First stop band for sound in a laminate of four layers

Longitudinal waves cross an infinite laminate of period 1, obeying −(p u′)′ = λ w u with λ = (2πν)². Its layers have thicknesses d = 0.2, 0.4, 0.1 and 0.3, moduli p = 1, 20, 50 and 4, and densities w = 8, 2, 3 and 2. Bound the frequencies ν₁ and ν₂ at the edges of the first gap.

Bounds are rounded outwards (lower ones down, upper ones up). Percentages come from the printed numbers, and those after “at least” are rounded down.

The edges are the two lowest antiperiodic eigenvalues λⱼ = 1/xⱼ, and by Hadamard's theorem the period's transfer matrix has (2 + tr T)/4 = Π(1 − λxⱼ). A layer with r = d/p, m = wd and φ² = λrm multiplies (u, pu′) by [[cos φ, r sin φ/φ], [−λm sin φ/φ, cos φ]]. The running product T is a power series with exact rational coefficients, shown here cut short and rounded:

through layer | r | m | T₁₁ | T₁₂ | T₂₁ | T₂₂
1 | 0.2 | 1.6 | 1 − 0.16λ + 0.0042667λ² | 0.2 − 0.010667λ | −1.6λ + 0.085333λ² | 1 − 0.16λ + 0.0042667λ²
2 | 0.02 | 0.8 | 1 − 0.2λ + 0.0073493λ² | 0.22 − 0.01552λ | −2.4λ + 0.22827λ² | 1 − 0.328λ + 0.014517λ²
3 | 0.002 | 0.3 | 1 − 0.2051λ + 0.0078664λ² | 0.222 − 0.0162422λ | −2.7λ + 0.28902λ² | 1 − 0.3943λ + 0.019278λ²
4 | 0.075 | 0.6 | 1 − 0.4301λ + 0.035760λ² | 0.297 − 0.0513722λ | −3.3λ + 0.47733λ² | 1 − 0.55λ + 0.038979λ²

The full, unrounded product has
(2 + tr T)/4 ≈ 1 − 0.245025 λ + 0.0186848 λ² − 0.000555138 λ³ + 8.73821×10⁻⁶ λ⁴ − 8.51400×10⁻⁸ λ⁵ + …

The xⱼ are the Green's operator's eigenvalues, all positive, and Newton's identities give its traces sₙ = Σ xⱼⁿ:
s₁ = Σr Σm/4 = 0.297×3.3/4 = 0.245025
s₂ ≈ 0.245025 s₁ − 0.0186848 × 2 ≈ 0.0226677
s₃ ≈ 0.245025 s₂ − 0.0186848 s₁ + 0.000555138 × 3 ≈ 0.00264132
s₄ ≈ 0.245025 s₃ − 0.0186848 s₂ + 0.000555138 s₁ − 8.73821×10⁻⁶ × 4 ≈ 0.000324718
s₅ ≈ 0.245025 s₄ − 0.0186848 s₃ + 0.000555138 s₂ − 8.73821×10⁻⁶ s₁ + 8.51400×10⁻⁸ × 5 ≈ 4.10798×10⁻⁵

Since x₁ ≤ s₁, ν₁ ≥ 0.321 (Lyapunov, Krein). The ratio sₙ/sₙ₋₁ bounds x₁ from below, being a weighted mean of the xⱼ. Likewise the roots of (s₃ − xs₂)(s₅ − xs₄) = (s₄ − xs₃)² are Ritz values, and bound x₁ and x₂ from below. From these s₂ to s₅, x² − 0.19139x + 0.0079761 ≈ 0, so x₁ ≥ 0.13006 and x₂ ≥ 0.0613. Each leaves less of s₅ for the other: x₁⁵ + x₂⁵ ≤ s₅, with x₂ ≤ x₁, gives x₁ ≤ 0.13210 and x₂ ≤ 0.0827. The exact traces confirm all four. Without rounding, in terms of ν = 1/(2π√x), and ending at other traces, against a true gap of about 0.154847 (uncertified, from the roots of 2 + tr T):

last trace | ν₁ | ν₂ | share of the gap proved
1 | ≥ 0.321 | ≥ 0.454 | none
2 | [0.410, 0.524] | ≥ 0.487 | none
3 | [0.428, 0.467] | ≥ 0.498 | 20.0%
4 | [0.434, 0.452] | [0.514, 1.047] | 40.0%
5 | [0.4379, 0.4414] | [0.553, 0.643] | 72.1%
6 | [0.43894, 0.43928] | [0.584, 0.601] | 93.5%
7 | [0.439052, 0.439080] | [0.5923, 0.5949] | 98.9%
8 | [0.4390612, 0.4390635] | [0.59366, 0.59406] | 99.8%
9 | [0.4390619, 0.4390622] | [0.593871, 0.593932] | 99.98%

Nine traces take 12 ms and forbid 0.4390622 < ν < 0.593871, a band 30% as wide as its central frequency. By their upper bounds, the two edges supply at least 53% and 29% of s₁, and 85% and 14% of s₃. The travel time is Σ√(rm) ≈ 0.5657 + 0.1265 + 0.02449 + 0.2121, so Bragg's condition gives ν ≈ 0.538, inside the gap.